Particular solutions in a convex hexagon

The vertices are A(5, 0), B(7, 3), C(6, 5), D(4, 5), E(0, 2) and F(0, 1), anticlockwise. Enclose the lowest eigenvalues of the continuum −∇² with hard walls.

Bounds are rounded outwards (lower ones down, upper ones up), and the relative error ε is rounded up.

In polar coordinates about a corner, with θ = 0 on the next side and continuous across the polygon, write [ν] = J_ν(0.969r) sin νθ. If ν is a multiple of 180°/angle, this vanishes on both adjacent sides. The sum u of the terms below solves −∇²u = 0.969²u exactly, and is fitted to be small on the walls. Every fit starts from an accurate finite-element estimate of the level.

corner | angle | terms | r, θ at (4, 2.5) | value there
A | 112.38° | 0.43[1.602] + 1.42[3.203] | 2.693, 55.5° | 0.233
B | 119.74° | 0.73[1.503] − 1.8[3.006] − 0.97[4.510] | 3.041, 72.9° | 0.710
C | 116.57° | 1.98[1.544] + 1.14[3.088] + 2.64[4.633] | 3.202, 51.3° | 0.865
D | 143.13° | 1.39[1.258] + 0.82[2.515] + 2.91[3.773] | 2.500, 53.1° | 0.781
E | 126.87° | −0.9[1.419] + 0.72[2.838] − 4.69[4.256] | 4.031, 97.1° | −1.269
F | 101.31° | −1.65[1.777] + 0.1[3.553] | 4.272, 31.9° | −0.312

side | u at its midpoint, corner by corner | proved bound on its size along the side
AB | 0.350 − 0.689 + 0.098 + 0.240 = −0.001 | 0.022
BC | 0.4254 + 0.4148 − 1.2541 + 0.4180 = 0.0041 | 0.015
CD | 0.5250 − 0.2647 − 0.7733 + 0.5184 = 0.0054 | 0.0055
DE | −0.4913 + 0.1315 + 1.1197 − 0.7645 = −0.0046 | 0.017
EF | −0.1716 − 0.2481 + 0.1113 + 0.3243 = 0.0159 | 0.019
FA | 0.307 − 1.287 + 0.995 − 0.029 = −0.014 | 0.022

On the disc of radius 2 about (4, 2.5), the angular mean of u is 1.008 J₀(0.969r), whose square integrates to 1.008²π×2²(J₀² + J₁²), with J₀ = 0.260 and J₁ = 0.580 at the rim. So ‖u‖ ≥ 2.27. Then ε = (wall maximum)√area/‖u‖ ≤ 0.022√22.5/2.27 ≤ 0.046, and Moler–Payne puts a level between 0.969²/(1 ± ε), in [0.897, 0.985]. It is λ₁, since finite elements prove λ₂ ≥ 1.91. Longer sums, with the wavenumber refitted, give:

terms | relative error ε | lower | upper | time
24 | 0.0026 | 0.9389 | 0.9438 | 0.3 s
32 | 0.00028 | 0.94107 | 0.94160 | 0.5 s
40 | 4.3×10⁻⁵ | 0.941295 | 0.941377 | 0.6 s
48 | 1.8×10⁻⁶ | 0.9413346 | 0.9413381 | 0.7 s

With one corner left out and all 40 terms placed at the others, ε is 0.017 without D (ν = 1.258), 0.0079 without A (ν = 1.602), 0.0079 without B (ν = 1.503), 0.0053 without C (ν = 1.544), 0.0021 without E (ν = 1.419) and 0.00047 without F (ν = 1.777).

Higher levels are enclosed in the same way, and numbered by finite-element bounds on their neighbours.

level | the one before ≤ | the next ≥ | ε, 48 terms | enclosure
2 | 0.942 | 2.65 | 1.0×10⁻⁵ | 1.927489 to 1.927529
3 | 1.93 | 3.20 | 8.6×10⁻⁶ | 2.679782 to 2.679829
4 | 2.68 | 4.21 | 3.0×10⁻⁵ | 3.25220 to 3.25240